Anticommutators of three-fermion operators for the Hubbard model on a triangle with three tails

The number of electrons is free. H is the hopping below for each spin, plus U(n↑ − ½)(n↓ − ½) on each site. Enclose the lowest eigenvalue E₀ for
  (a) the hopping (−c₁†c₂ − c₁†c₃ − c₁†c₄ − c₂†c₃ − c₂†c₅ − c₃†c₆ + h.c.), with U = 32
  (b) the hopping (−4c₁†c₂ − 4c₁†c₃ − 4c₁†c₄ − 4c₂†c₃ − 4c₂†c₅ − 4c₃†c₆ + h.c.), with U = 24
  (c) the hopping (−c₁†c₂ − c₁†c₃ − 3c₁†c₄ − c₂†c₃ − 3c₂†c₅ − 3c₃†c₆ + h.c.), with U = 8
  (d) the hopping (−4c₁†c₂ − 4c₁†c₃ − 4c₁†c₄ − 4c₂†c₃ − 4c₂†c₅ − 4c₃†c₆ + h.c.), with U = 16, 16, 16, 8, 8, 8 site by site

Bounds are rounded outwards (lower ones down, upper ones up). Percentages come from the rounded numbers as printed.

(a) For the annihilator χ of one site and spin, let ζ = 2n − 1 for the opposite spin there. Let η be (U/8)ζχ plus each neighbour's annihilator times a share of that bond's hopping. Then η†η + ηη† is the number r², the sum of the squared coefficients. With A = rχ + η and B = rχ − η, A†A + BB† = 2r(r + K), where K is the site's shares of the bonds plus half its interaction. So K ≥ −r. Take
  at c₁, η = 4ζc₁ − (1/2)c₂ − (1/2)c₃ − (1/2)c₄, r² = 16 + 1/4 + 1/4 + 1/4 = 67/4
  at c₂, η = 4ζc₂ − (1/2)c₁ − (1/2)c₃ − (1/2)c₅, r² = 16 + 1/4 + 1/4 + 1/4 = 67/4
  at c₃, η = 4ζc₃ − (1/2)c₁ − (1/2)c₂ − (1/2)c₆, r² = 16 + 1/4 + 1/4 + 1/4 = 67/4
  at c₄, η = 4ζc₄ − (1/2)c₁, r² = 16 + 1/4 = 65/4
  at c₅, η = 4ζc₅ − (1/2)c₂, r² = 16 + 1/4 = 65/4
  at c₆, η = 4ζc₆ − (1/2)c₃, r² = 16 + 1/4 = 65/4
Each bond's two shares add up to its hopping, so H is the sum of the K over sites and spins, and E₀ ≥ −2(√67/2 + √67/2 + √67/2 + √65/2 + √65/2 + √65/2) = −3√65 − 3√67 ≥ −48.7429.

For an upper bound, use a product of dimers, between which hopping has mean 0. A dimer with hopping t and repulsions U and U′ has the ground-state energy −√(4t² + (U + U′)²/16), and a lone electron has −U/4. Take the dimers 1–4, 2–5 and 3–6. Then E₀ ≤ −√(4 + 256) − √(4 + 256) − √(4 + 256) = −6√65 ≤ −48.3735.

Hence −48.7429 ≤ E₀ ≤ −48.3735, a gap of 99% of the trial energy's depth below the level of separate atoms (at −48). Numerically (uncertified) E₀ ≈ −48.4983, so the lower bound has 66% of the slack.

(b) Take
  at c₁, η = 3ζc₁ − 2c₂ − 2c₃ − (5/2)c₄, r² = 9 + 4 + 4 + 25/4 = 93/4
  at c₂, η = 3ζc₂ − 2c₁ − 2c₃ − (5/2)c₅, r² = 9 + 4 + 4 + 25/4 = 93/4
  at c₃, η = 3ζc₃ − 2c₁ − 2c₂ − (5/2)c₆, r² = 9 + 4 + 4 + 25/4 = 93/4
  at c₄, η = 3ζc₄ − (3/2)c₁, r² = 9 + 9/4 = 45/4
  at c₅, η = 3ζc₅ − (3/2)c₂, r² = 9 + 9/4 = 45/4
  at c₆, η = 3ζc₆ − (3/2)c₃, r² = 9 + 9/4 = 45/4
So E₀ ≥ −2(√93/2 + √93/2 + √93/2 + 3√5/2 + 3√5/2 + 3√5/2) = −9√5 − 3√93 ≥ −49.0556.

Take the dimers 1–4, 2–5 and 3–6. Then E₀ ≤ −√(64 + 144) − √(64 + 144) − √(64 + 144) = −12√13 ≤ −43.2666.

Hence −49.0556 ≤ E₀ ≤ −43.2666, a gap of 80% of the trial energy's depth below the level of separate atoms (at −36). Numerically E₀ ≈ −45.7438, so the lower bound has 57% of the slack.

(c) Take
  at c₁, η = ζc₁ − (1/2)c₂ − (1/2)c₃ − (3/2)c₄, r² = 1 + 1/4 + 1/4 + 9/4 = 15/4
  at c₂, η = ζc₂ − (1/2)c₁ − (1/2)c₃ − (3/2)c₅, r² = 1 + 1/4 + 1/4 + 9/4 = 15/4
  at c₃, η = ζc₃ − (1/2)c₁ − (1/2)c₂ − (3/2)c₆, r² = 1 + 1/4 + 1/4 + 9/4 = 15/4
  at c₄, η = ζc₄ − (3/2)c₁, r² = 1 + 9/4 = 13/4
  at c₅, η = ζc₅ − (3/2)c₂, r² = 1 + 9/4 = 13/4
  at c₆, η = ζc₆ − (3/2)c₃, r² = 1 + 9/4 = 13/4
So E₀ ≥ −2(√15/2 + √15/2 + √15/2 + √13/2 + √13/2 + √13/2) = −3√13 − 3√15 ≥ −22.4357.

Take the dimers 1–4, 2–5 and 3–6. Then E₀ ≤ −√(36 + 16) − √(36 + 16) − √(36 + 16) = −6√13 ≤ −21.6333.

Hence −22.4357 ≤ E₀ ≤ −21.6333, a gap of 8.3% of the trial energy's depth below the level of separate atoms (at −12). Numerically E₀ ≈ −21.9691, so the lower bound has 58% of the slack.

(d) Take
  at c₁, η = 2ζc₁ − 2c₂ − 2c₃ − 3c₄, r² = 4 + 4 + 4 + 9 = 21
  at c₂, η = 2ζc₂ − 2c₁ − 2c₃ − 3c₅, r² = 4 + 4 + 4 + 9 = 21
  at c₃, η = 2ζc₃ − 2c₁ − 2c₂ − 3c₆, r² = 4 + 4 + 4 + 9 = 21
  at c₄, η = ζc₄ − c₁, r² = 1 + 1 = 2
  at c₅, η = ζc₅ − c₂, r² = 1 + 1 = 2
  at c₆, η = ζc₆ − c₃, r² = 1 + 1 = 2
So E₀ ≥ −2(√21 + √21 + √21 + √2 + √2 + √2) = −6√2 − 6√21 ≥ −35.9808.

Take the dimers 1–4, 2–5 and 3–6. Then E₀ ≤ −√(64 + 36) − √(64 + 36) − √(64 + 36) = −30.

Hence −35.9808 ≤ E₀ ≤ −30, a gap of 50% of the trial energy's depth below the level of separate atoms (at −18). Numerically E₀ ≈ −33.5536, so the upper bound has 59% of the slack.